Moment hierarchy for the spin-1/2 Heisenberg model on the pendant-spin hyperhoneycomb lattice, J = (1, 0.8, 0.5)

Spins 1/2 sit on the infinite hyperhoneycomb lattice with one extra site hanging from every site. Its 3D cell has eight sites (A1 to A4, B1 to B4), and A2(0,1,0) is A2 shifted by (0,1,0) cells. Each cell's ten bonds form three symmetry classes:
class 1, J₁ = 1: A1–A3, A2–A4 (making dimers)
class 2, J₂ = 0.8: A1–A2, A1–A2(0,1,0), A3–A4(0,0,1), A3–A4(−1,0,1) (making chains)
class 3, J₃ = 0.5: A1–B1, A2–B3, A3–B4, A4–B2 (to the pendant sites, making dimers)
H = Σ J Sᵢ·Sⱼ counts each bond once, with ħ = 1. Bound the ground-state energy per site, e.

Bounds and proved ranges are rounded outwards (lower ends down, upper ends up), and a tiny safety margin can shift even round values. Gaps and percentages come from the printed numbers.

Let c₁, c₂, c₃ be the means of ⟨S·S⟩ over each class. Then e = 0.25 c₁ + 0.4 c₂ + 0.25 c₃. Squares give a first bound. Their four-spin terms cancel by S×S = iS, and an unbonded pair is given its extreme S·S.
Let S be A1's spin, and L₁ the spin of A3, L₂ the sum over A2, A2(0,1,0) and L₃ the spin of B1. For U = −2.66 S − 0.5 L₁ − 0.38 L₂ − 0.5 L₃ + iS×(L₁ + 0.76 L₂ + L₃) and V = 1.33 + S·(L₁ + 0.76 L₂ + L₃),
  0 ≤ U†·U + V² = 7.0756 + 8.64 S·L₁ + 6.9312 S·L₂ + 8.64 S·L₃ + L₁² + 1.52 L₁·L₂ + 2L₁·L₃ + 0.5776 L₂² + 1.52 L₂·L₃ + L₃².
On average S·L₁ = c₁, S·L₂ = 2c₂, S·L₃ = c₃, L₁² = 0.75, L₁·L₂ ≤ 0.5, L₁·L₃ ≤ 0.25, L₂² ≤ 2, L₂·L₃ ≤ 0.5 and L₃² = 0.75, so 8.64 c₁ + 13.8624 c₂ + 8.64 c₃ ≥ −11.7508.
Multiplying by 0.02886 gives e ≥ −0.33913 + R, with the remainder R = 0.00065 c₁ − 0.00007 c₂ + 0.00065 c₃ (rounded away from zero). Since c₁ ≥ −3/4, c₂ ≤ 1/4 and c₃ ≥ −3/4, R ≥ −0.001. So e ≥ −0.3402.

Any state bounds e from above. These repeat a unit along the given cell vectors, perhaps with commuting or disjoint gates on top, so that interval arithmetic can evaluate them on the infinite lattice.
optimized unit | repeated by | e ≤
eight unentangled spins | (1,0,0) (0,1,0) (0,0,1) | −0.225 + 10⁻⁶
eight spins with 10 commuting gates exp(−iθSᶻSᶻ), one a bond, in local axes | (1,0,0) (0,1,0) (0,0,1) | −0.2975
one 16-site cluster | (1,1,−2) (1,0,0) (0,1,0) | −0.2880
one 16-site cluster joined by two 4-site gates | (1,1,0) (1,0,−1) (1,−1,0) | −0.3037

The matrix ⟨P†Q⟩ over any list of operators is positive semidefinite in every state. A ground state averaged over symmetries keeps its energy, so entries can be equated under translations and 16 point operations, and many vanish or coincide by spin symmetries and time reversal. Optimizing over the remaining entries, or moments, is a semidefinite program, whose dual certificate is verified in interval arithmetic. Lists are centred on A1 and B1, with 1 included, and reach is the sum of an operator's sites' distances from the centre, in bonds. For example, with A1, A3, A2 as sites 0 to 2, the matrix's real part, summed over components, includes
P \ Q | S₀ | S₁ | S₂ | iS₀×S₁ | iS₀×S₂
S₀ | 3/4 | c₁ | c₂ | −c₁ | −c₂
S₁ | c₁ | 3/4 | ⟨S₁·S₂⟩ | c₁ | 0
S₂ | c₂ | ⟨S₁·S₂⟩ | 3/4 | 0 | c₂
iS₀×S₁ | −c₁ | c₁ | 0 | 3/8 − (1/2)c₁ | (1/2)⟨S₁·S₂⟩
iS₀×S₂ | −c₂ | 0 | c₂ | (1/2)⟨S₁·S₂⟩ | 3/8 − (1/2)c₂

rung | operators added (how many at each centre) | moments | e ≥ | relative gap to −0.3037 | uncertified c₁, c₂, c₃ | seconds
1 | Sᵢ to reach 1 (5+2) | 7 | −0.6751 | 122% | −0.75, −0.75, −0.75 | <0.1
2 | Sᵢ to reach 4 (68+32) | 175 | −0.6751 | 122% | −0.75, −0.75, −0.75 | <0.1
3 | Sᵢ·Sⱼ on bonds to reach 7 (67+31) | 371 | −0.4509 | 48% | −0.52, −0.48, −0.52 | 0.2
4 | Sᵢ×Sⱼ on bonds to reach 5 (31+13) | 525 | −0.3260 | 7.3% | −0.39, −0.33, −0.39 | 0.4
5 | rank-2 SᵢSⱼ on bonds to reach 5 (31+13) | 525 | −0.3260 | 7.3% | −0.39, −0.33, −0.39 | 0.4
6 | products of spins two steps apart to reach 2 (45+9) | 933 | −0.3195 | 5.2% | −0.38, −0.31, −0.40 | 0.9
7 | three-spin products to reach 3 (60+12) | 1378 | −0.3168 | 4.3% | −0.38, −0.31, −0.39 | 3
8 | Sᵢ to reach 5 (130+68); Sᵢ·Sⱼ on bonds to reach 9 (139+67); Sᵢ×Sⱼ on bonds to reach 7 (67+31); rank-2 SᵢSⱼ on bonds to reach 7 (67+31); products of spins two steps apart to reach 4 (126+45); three-spin products to reach 5 (96+24) | 4441 | −0.3144 | 3.5% | −0.38, −0.30, −0.39 | 48
Rank 2 is the symmetric traceless part of the tensor product, and pairs two steps apart get all three products. Three-spin products live on connected triples, as Sᵢ(Sⱼ·Sₖ) and Sᵢ·(Sⱼ×Sₖ). The levels of a two-arm star require c₁ + c₃ ≥ −1, but rungs 1, 2 and 3 have −1.50, −1.50 and −1.04. Rung 4 has −0.78.

Starting from rung 7's −0.3168, each group of operators is either dropped or extended by one shell, and the extensions' gains were used to choose rung 8:
operators | e ≥ if dropped | next reach (how many) | moments | e ≥ if extended
Sᵢ | −0.3204 | 5 (130+68) | 1960 | −0.3163
Sᵢ·Sⱼ on bonds | −0.3168 | 9 (139+67) | 1752 | −0.3168
Sᵢ×Sⱼ on bonds | −0.3203 | 7 (67+31) | 1806 | −0.3161
rank-2 SᵢSⱼ on bonds | −0.3168 | 7 (67+31) | 1806 | −0.3168
products of spins two steps apart | −0.3182 | 4 (126+45) | 2114 | −0.3157
three-spin products | −0.3195 | 5 (96+24) | 2074 | −0.3162
Of the extensions that were run, that of products of spins two steps apart gains most, 0.0011 or 8.4% of that rung's gap. Adding Sᵢ·Sⱼ on bonds gained 0.2242 at first, but none of that is lost by dropping them now.

Rung 8 raises the −0.3402 worked out above to −0.3144, with a separate certificate that isn't printed. So −0.3144 ≤ e ≤ −0.3037, which is 0.0787 to 0.0894 below the unentangled state's −0.225. Quantum Monte Carlo on 1152 sites at temperature 1/40 gives an uncertified −0.3064 ± 0.0001, 75% of the way from the lower bound to the upper. Minimizing and maximizing a mean under rung 7 and e ≤ −0.3037 bounds it too.
symmetry-averaged mean | rung 8, uncertified | best trial state | proved range
c₁ | −0.378 | −0.367 | −0.537 to −0.208
c₂ | −0.303 | −0.292 | −0.397 to −0.186
c₃ | −0.395 | −0.381 | −0.542 to −0.240
S·S on A1–B3 (2 steps) | 0.215 | not run | 0.108 to 0.245
S·S on A1–B4 (2 steps) | 0.226 | not run | ≥ 0.095
S·S on A1–A3(1,0,0) (3 steps) | −0.154 | not run | −0.277 to 0.040
S·S on A1–B2 (3 steps) | −0.205 | not run | not run
S·S on A1–A1(1,0,0) (4 steps) | 0.152 | not run | not run

At other values of J₂, rung 7 and a state with commuting gates, its repeating unit and angles chosen afresh for each row, give these bounds, beside the rung's uncertified means:
J₂ | e ≥ | e ≤ | relative gap | c₁ | c₂ | c₃ | S·S on A1–B3
0.2 | −0.2534 | −0.2321 | 9.2% | −0.49 | −0.08 | −0.49 | 0.08
0.4 | −0.2665 | −0.2482 | 7.4% | −0.47 | −0.18 | −0.46 | 0.17
0.6 | −0.2885 | −0.2703 | 6.7% | −0.42 | −0.26 | −0.42 | 0.20
1 | −0.3495 | −0.3283 | 6.5% | −0.34 | −0.34 | −0.37 | 0.22
1.2 | −0.3852 | −0.3616 | 6.5% | −0.31 | −0.37 | −0.34 | 0.22
1.6 | −0.4623 | −0.4329 | 6.8% | −0.27 | −0.40 | −0.31 | 0.22